The anatomy of a DQG certificate for the nitromethane radical anion (CH₃NO₂⁻) with C–H1 and C–H2 at 1.3 Å, (11e, 10o)

The model geometry is Cs, with these bond lengths in Å: C–N 1.45; each N–O 1.29; C–H1, C–H2 1.10; C–H3 1.11. Angles: O1–N–C 114°, H3–C–N 111°, H1–C–N 110°. Dihedrals: H3–C–N–O1 −75°, H1–C–N–O1 45°, H2–C–N–O1 165°. From there C–H1 and C–H2 are set to 1.3 Å, the pieces moving rigidly. H is the Coulomb Hamiltonian of 11 electrons in the 10 natural orbitals of a ²A′ CASSCF/cc-pVDZ solution, with 11 inner orbitals (7 a′, 4 a″) kept full. This finite model is defined by its integrals in double precision, and its lower bounds say nothing about the continuum.

Orbitals (Cs labels; main atomic weights):
1 (a″): nonbonding; O 2p 92%
2 (a′): σ(C–N, C–H3); C 2s 46%, H3 1s 21%, N 2p 16%
3 (a′): σ(C–N, C–H3); C 2p 48%, H3 1s 21%, N 2p 20%
4 (a′): σ(C–H1, C–H2); C 2p 43%, H1/H2 1s 42%
5 (a″): σ(C–H1, C–H2); H1/H2 1s 50%, C 2p 49%
6 (a′): π*(N–O); N 2p 51%, O 2p 39%
7 (a′): σ*(C–H1, C–H2); H1/H2 1s 50%, C 2s 25%
8 (a″): σ*(C–H1, C–H2); H1/H2 1s 48%, C 2p 47%
9 (a′): σ*(C–N, C–H3); C 2p 27%, H3 1s 20%, C 2s 19%
10 (a′): σ*(C–N, C–H3); C 2p 44%, H3 1s 30%

The determinant Φ with occupations |2222210000⟩ and unpaired spins up lies at −243.6065 hartree. E is H's lowest doublet eigenvalue, in millihartree (mEh) from there, and −E will be called the correlation energy. Which spin and symmetry blocks of the D, Q and G conditions carry the lower bound, and which squares hold its slack?

Energy bounds are rounded outwards (lower ones down, upper ones up). The gaps and percentages that follow come from the printed numbers, except the channels' shares in Φ and Ψ, which are rounded to add up to 100%.

⟨H⟩ is linear in the one- and two-electron density matrices (the moments), so its minimum under conditions that every state obeys is a lower bound, here certified in interval arithmetic. The minimizing moments are called the optimum. With annihilators a, occupations n = a†a and their total N, ⟨B†B⟩ ≥ 0 for any linear combination B of monomials aa (D), a†a† (Q) or a†a (G). The moments are averaged over the doublet (Φ's and Ψ's below, too), and obey the sum rules ⟨S²⟩ = 3/4 and ⟨X(N − 11)⟩ = 0 for X = 1 or a†a. So the 11 electrons form 35/2 singlet and 75/2 triplet pairs, and the 9 holes 12 and 24. The singlet operators are P(p,q) = (a_p↑a_q↓ + a_q↑a_p↓)/√2, P(p,p) = a_p↑a_p↓ and C(p,q) = (a†_p↑a_q↑ + a†_p↓a_q↓)/√2, and the triplets are represented by R(p,q) = a_p↑a_q↑ and M(p,q) = a†_p↑a_q↓. Each condition thus splits into a singlet and a triplet channel, which are matrices with a row for each operator.

Full CI (13,916 ²A′ functions) gives a state Ψ with the leading weights |2222210000⟩ 0.941, |2221111100⟩ 0.012, |2222010200⟩ 0.0070, |2220212000⟩ 0.0053, |2112210011⟩ 0.0047, |2202210002⟩ 0.0035 and occupations 1.999, 1.981, 1.975, 1.965, 1.960, 1.000, 0.038, 0.036, 0.023, 0.022. Ψ proves E ≤ −100.6 and is numerically exact, so a lower bound's gap to that is its own slack. DQG gives E ≥ −123.1 in 1.4 s, a gap of 22.5 mEh, or 22% of the correlation energy.

The multipliers found write H − L = Σ w B†B, with L the bound and w ≥ 0 in mEh, up to the sum rules and the spin average. So in Φ the squares add up to −L = 123.1 mEh. These are the largest, with the leading terms of each normalized B (all such details are uncertified).
block | terms of B that annihilate Φ | its other terms | w | ⟨B†B⟩ in Φ | product
G singlet A′ | 0.48 C(3,10) + 0.44 C(2,9) + 0.32 C(5,8) + … | 0.26 C(6,6) + 0.19 C(1,1) − 0.14 C(2,2) + 0.10 C(10,3) + 0.09 C(8,5) + … | 1355 | 0.036 | 48.8
G triplet A′ | 0.48 M(3,10) + 0.42 M(2,9) − 0.33 M(3,9) + … | −0.06 M(10,3) − 0.05 M(6,6) − 0.05 M(9,2) + 0.04 M(9,3) − 0.03 M(8,5) + … | 821 | 0.011 | 9.03
G singlet A′ | 0.52 C(3,9) + 0.51 C(2,10) + 0.32 C(4,7) + … | 0.11 C(3,3) − 0.09 C(6,6) + 0.05 C(7,4) + 0.05 C(8,5) + 0.04 C(9,3) + … | 676 | 0.010 | 6.76
G singlet A′ | 0.43 C(2,3) + 0.35 C(9,10) + 0.32 C(10,9) + … | −0.20 C(6,6) + 0.17 C(5,5) + 0.14 C(4,4) − 0.10 C(3,3) − 0.07 C(1,1) + … | 1036 | 0.0064 | 6.63
That is 58% of the sum.

In Ψ they add up to the gap, and the bound would be exact if every B annihilated Ψ. These are the largest there.
block | terms of B that annihilate Φ | its other terms | w | ⟨B†B⟩ in Ψ | product
G singlet A′ | 0.48 C(3,10) + 0.44 C(2,9) + 0.32 C(5,8) + … | 0.26 C(6,6) + 0.19 C(1,1) − 0.14 C(2,2) + 0.10 C(10,3) + 0.09 C(8,5) + … | 1355 | 0.00082 | 1.11
G singlet A′ | 0.43 C(2,3) + 0.35 C(9,10) + 0.32 C(10,9) + … | −0.20 C(6,6) + 0.17 C(5,5) + 0.14 C(4,4) − 0.10 C(3,3) − 0.07 C(1,1) + … | 1036 | 0.0010 | 1.04
G triplet A′ | 0.48 M(3,10) + 0.42 M(2,9) − 0.33 M(3,9) + … | −0.06 M(10,3) − 0.05 M(6,6) − 0.05 M(9,2) + 0.04 M(9,3) − 0.03 M(8,5) + … | 821 | 0.0013 | 1.07
Q singlet A′ | 0.74 P†(2,2) + 0.36 P†(4,4) + 0.35 P†(3,3) + … | 0.08 P†(8,8) + 0.07 P†(10,10) + 0.06 P†(9,9) + 0.05 P†(7,7) − 0.03 P†(6,9) + … | 276 | 0.0031 | 0.856
That is 18% of the sum.

Each channel's share of those two sums, over all its squares before rounding, and the bound without it:
channel | rows | in Φ | in Ψ | E ≥ without it | factor on the gap
D singlet | 55 | 5% | 8% | −126.9 | ×1.17
D triplet | 45 | < 1% | 2% | −123.3 | ×1.01
Q singlet | 55 | 9% | 11% | −134.1 | ×1.49
Q triplet | 45 | < 1% | 3% | −123.9 | ×1.04
G singlet | 100 | 63% | 55% | −723 | ×27.7
G triplet | 100 | 23% | 21% | −137.8 | ×1.65

Without the G singlet, the optimum violates G, for example on orbitals 7 [σ*(C–H1, C–H2)] and 9 [σ*(C–N, C–H3)]. Take B₁ = a†₇↑a₉↑ and B₂ = a†₇↓a₉↓.
rounded mean of | Ψ | optimum
B₁†B₁ = (1−n₇↑)n₉↑ = n₉↑ − n₇↑n₉↑ | 0.011 | 0.005
B₂†B₂ = (1−n₇↓)n₉↓ = n₉↓ − n₇↓n₉↓ | 0.011 | 0.005
B₁†B₂ = a†₉↑a₇↑a†₇↓a₉↓ = −a†₇↓a†₉↑a₉↓a₇↑ | 0.000 | −0.039
In the last column the cross term's size exceeds the Cauchy–Schwarz limit √(0.005×0.005) = 0.005. For B = B₁ + B₂, ⟨B†B⟩ = 0.005 + 0.005 − 2×0.039 = −0.068, against 0.022 in Ψ.

Without the G triplet, the optimum violates G, for example on orbitals 3 [σ(C–N, C–H3)] and 10 [σ*(C–N, C–H3)]. Take B₁ = a†₃↑a₃↓ and B₂ = a†₁₀↑a₁₀↓.
rounded mean of | Ψ | optimum
B₁†B₁ = (1−n₃↑)n₃↓ = n₃↓ − n₃↑n₃↓ | 0.007 | 0.001
B₂†B₂ = (1−n₁₀↑)n₁₀↓ = n₁₀↓ − n₁₀↑n₁₀↓ | 0.006 | −0.001
B₁†B₂ = a†₃↓a₃↑a†₁₀↑a₁₀↓ = a†₃↓a†₁₀↑a₁₀↓a₃↑ | −0.002 | −0.005
The last column's −0.001 for B₂ is already impossible, and the cross term makes it worse. For B = B₁ + B₂, ⟨B†B⟩ = 0.001 − 0.001 − 2×0.005 = −0.010, against 0.009 in Ψ.

Without the Q singlet, the optimum violates Q, for example on orbitals 1 [nonbonding] and 6 [π*(N–O)]. Take B₁ = a†₆↑a†₆↓ and B₂ = a†₁↑a†₁↓.
rounded mean of | Ψ | optimum
B₁†B₁ = (1−n₆↑)(1−n₆↓) = 1 − n₆↑ − n₆↓ + n₆↑n₆↓ | 0.001 | 0.000
B₂†B₂ = (1−n₁↑)(1−n₁↓) = 1 − n₁↑ − n₁↓ + n₁↑n₁↓ | 0.000 | −0.004
B₁†B₂ = a₆↓a₆↑a†₁↑a†₁↓ = a†₁↑a†₁↓a₆↓a₆↑ | 0.000 | −0.069
The last column's −0.004 for B₂ is already impossible, and the cross term makes it worse. For B = B₁ + B₂, ⟨B†B⟩ = 0.000 − 0.004 − 2×0.069 = −0.142, against 0.001 in Ψ.

Without the D singlet, the optimum violates D, for example on orbitals 6 [π*(N–O)] and 9 [σ*(C–N, C–H3)]. Take B₁ = a₉↓a₉↑ and B₂ = a₆↓a₆↑.
rounded mean of | Ψ | optimum
B₁†B₁ = n₉↑n₉↓ | 0.006 | 0.009
B₂†B₂ = n₆↑n₆↓ | 0.001 | 0.003
B₁†B₂ = a†₉↑a†₉↓a₆↓a₆↑ | 0.000 | −0.044
In the last column the cross term's size exceeds the Cauchy–Schwarz limit √(0.009×0.003) = 0.005. For B = B₁ + B₂, ⟨B†B⟩ = 0.009 + 0.003 − 2×0.044 = −0.076, against 0.007 in Ψ.

Without the Q triplet, the optimum violates Q, for example on orbitals 1 [nonbonding] and 6 [π*(N–O)]. For B = a†₁↑a†₆↑, B†B = (1−n₁↑)(1−n₆↑) = 1 − n₁↑ − n₆↑ + n₁↑n₆↑ has the mean 0.0001 in Ψ, but −0.0012 in that optimum.

Dropping a single symmetry block of G gives these lower bounds, and factors on the gap.
symmetry | rows | singlet | triplet
A′ | 58 | −708 (×27.0) | −137.1 (×1.62)
A″ | 42 | −134.3 (×1.50) | −123.8 (×1.03)